Spectral gap of a quantum graph with ten vertices and 18 wires

The wires are AB, AC, AG, AI, BC, BD, BI, CE, DF, DH, DI, EI, EJ, FG, FH, FJ, GI, HJ of length 1. The Hamiltonian is −d²/dx², with ψ continuous and outgoing slopes that add up to zero at each vertex, so λ₁ = 0. Bound the gap λ₂. How far does it fall when a wire is cut at its midpoint?

Bounds are rounded outwards (lower ones down, upper ones up). Percentages and ratios come from the printed bounds.

No single cut disconnects the graph, so rearrangement compares it with a ring of the same length 18: λ₂ ≥ π²/81 ≥ 0.121.

From above, take ψ linear on each wire, with A = −6, B = −5, C = −6, D = 3, E = −1, F = 7, G = −1, H = 9, I = −3, J = 8.

wire | ℓ | ∫ψ′² | ∫ψ | ∫ψ²
AB | 1 | 1 | −11/2 | 91/3
AC | 1 | 0 | −6 | 36
AG | 1 | 25 | −7/2 | 43/3
AI | 1 | 9 | −9/2 | 21
BC | 1 | 1 | −11/2 | 91/3
BD | 1 | 64 | −1 | 19/3
BI | 1 | 4 | −4 | 49/3
CE | 1 | 25 | −7/2 | 43/3
DF | 1 | 16 | 5 | 79/3
DH | 1 | 36 | 6 | 39
DI | 1 | 36 | 0 | 3
EI | 1 | 4 | −2 | 13/3
EJ | 1 | 81 | 7/2 | 19
FG | 1 | 64 | 3 | 43/3
FH | 1 | 4 | 8 | 193/3
FJ | 1 | 1 | 15/2 | 169/3
GI | 1 | 4 | −2 | 13/3
HJ | 1 | 1 | 17/2 | 217/3
all | 18 | 376 | 4 | 1417/3

With its mean removed, λ₂ ≤ 376/(1417/3 − 4²/18) = 3384/4243 ≤ 0.7976.

On all such functions, ∫ψ′² − 0.78∫ψ² has the diagonal (2.96, 2.96, 2.22, 2.96, 2.22, 2.96, 2.22, 2.22, 3.7, 2.22) and the off-diagonals −1.13 for ℓ = 1. Of its pivots 2.96, 2.53, 0.824, 1.86, 0.181, 0.417, −94.6, 2.07, 13.0, 0.128, one is negative, so these functions' gap exceeds 0.78. The rest of a general ψ vanishes at the vertices, adds its energy without a cross term, and costs at least π². By Cauchy–Schwarz, 1/λ₂ ≤ 1/0.78 + 1/π², so λ₂ ≥ 0.7228. Dividing the wires into equal elements, the same two arguments give:

length | nodes | lower | upper | width/upper | time
1 | 10 | 0.736 | 0.796 | 7.5% | 1 ms
1/2 | 28 | 0.745 | 0.760 | 2.0% | 2 ms
1/4 | 64 | 0.7475 | 0.7512 | 0.49% | 5 ms
1/8 | 136 | 0.74804 | 0.74893 | 0.12% | 10 ms

On a wire of length ℓ, a solution of energy k² is fixed by its end values, which allows an exact count. The number of levels below k² is Σ⌊kℓ/π⌋ plus the number of negative Gaussian pivots of the vertex matrix with diagonal Σ cot kℓ and off-diagonals −1/sin kℓ.

Here every kℓ is below π, so only the pivots count.

k | pivots, A to J | count
0.86498 | 3.41, 2.90, 0.909, 2.07, −0.029, 22.4, 20.7, 2.19, 14.2, 0.00011 | 1
0.86499 | 3.41, 2.90, 0.909, 2.07, −0.029, 22.2, 20.7, 2.19, 14.2, −8.1×10⁻⁵ | 2

The count alone gives 0.748190 ≤ λ₂ ≤ 0.748208, and its lower bound is 6.2 times the first one.

A cut only removes a constraint, so it cannot raise λ₂. The same count is repeated for each wire.

cut | trial ψ at its vertices | new λ₂ ≥ | new λ₂ ≤ | change of midpoint
EJ | −1, 8 | 0.42716 | 0.42717 | −43%
BD | −5, 3 | 0.52554 | 0.52555 | −30%
FG | 7, −1 | 0.46739 | 0.46740 | −38%
DH | 3, 9 | 0.57337 | 0.57338 | −23%
DI | 3, −3 | 0.59461 | 0.59462 | −21%
AG | −6, −1 | 0.61772 | 0.61773 | −17%
CE | −6, −1 | 0.56851 | 0.56852 | −24%
DF | 3, 7 | 0.66250 | 0.66251 | −11%
AI | −6, −3 | 0.71014 | 0.71015 | −5.1%
BI | −5, −3 | 0.73354 | 0.73355 | −2.0%
EI | −1, −3 | 0.67726 | 0.67727 | −9.5%
FH | 7, 9 | 0.72402 | 0.72403 | −3.2%
GI | −1, −3 | 0.71968 | 0.71969 | −3.8%
AB | −6, −5 | 0.74031 | 0.74032 | −1.1%
BC | −5, −6 | 0.73195 | 0.73197 | −2.2%
FJ | 7, 8 | 0.74314 | 0.74315 | −0.68%
HJ | 9, 8 | 0.72765 | 0.72766 | −2.7%
AC | −6, −6 | 0.74797 | 0.74798 | −0.03%

Among these, the largest fall is 43%, for EJ.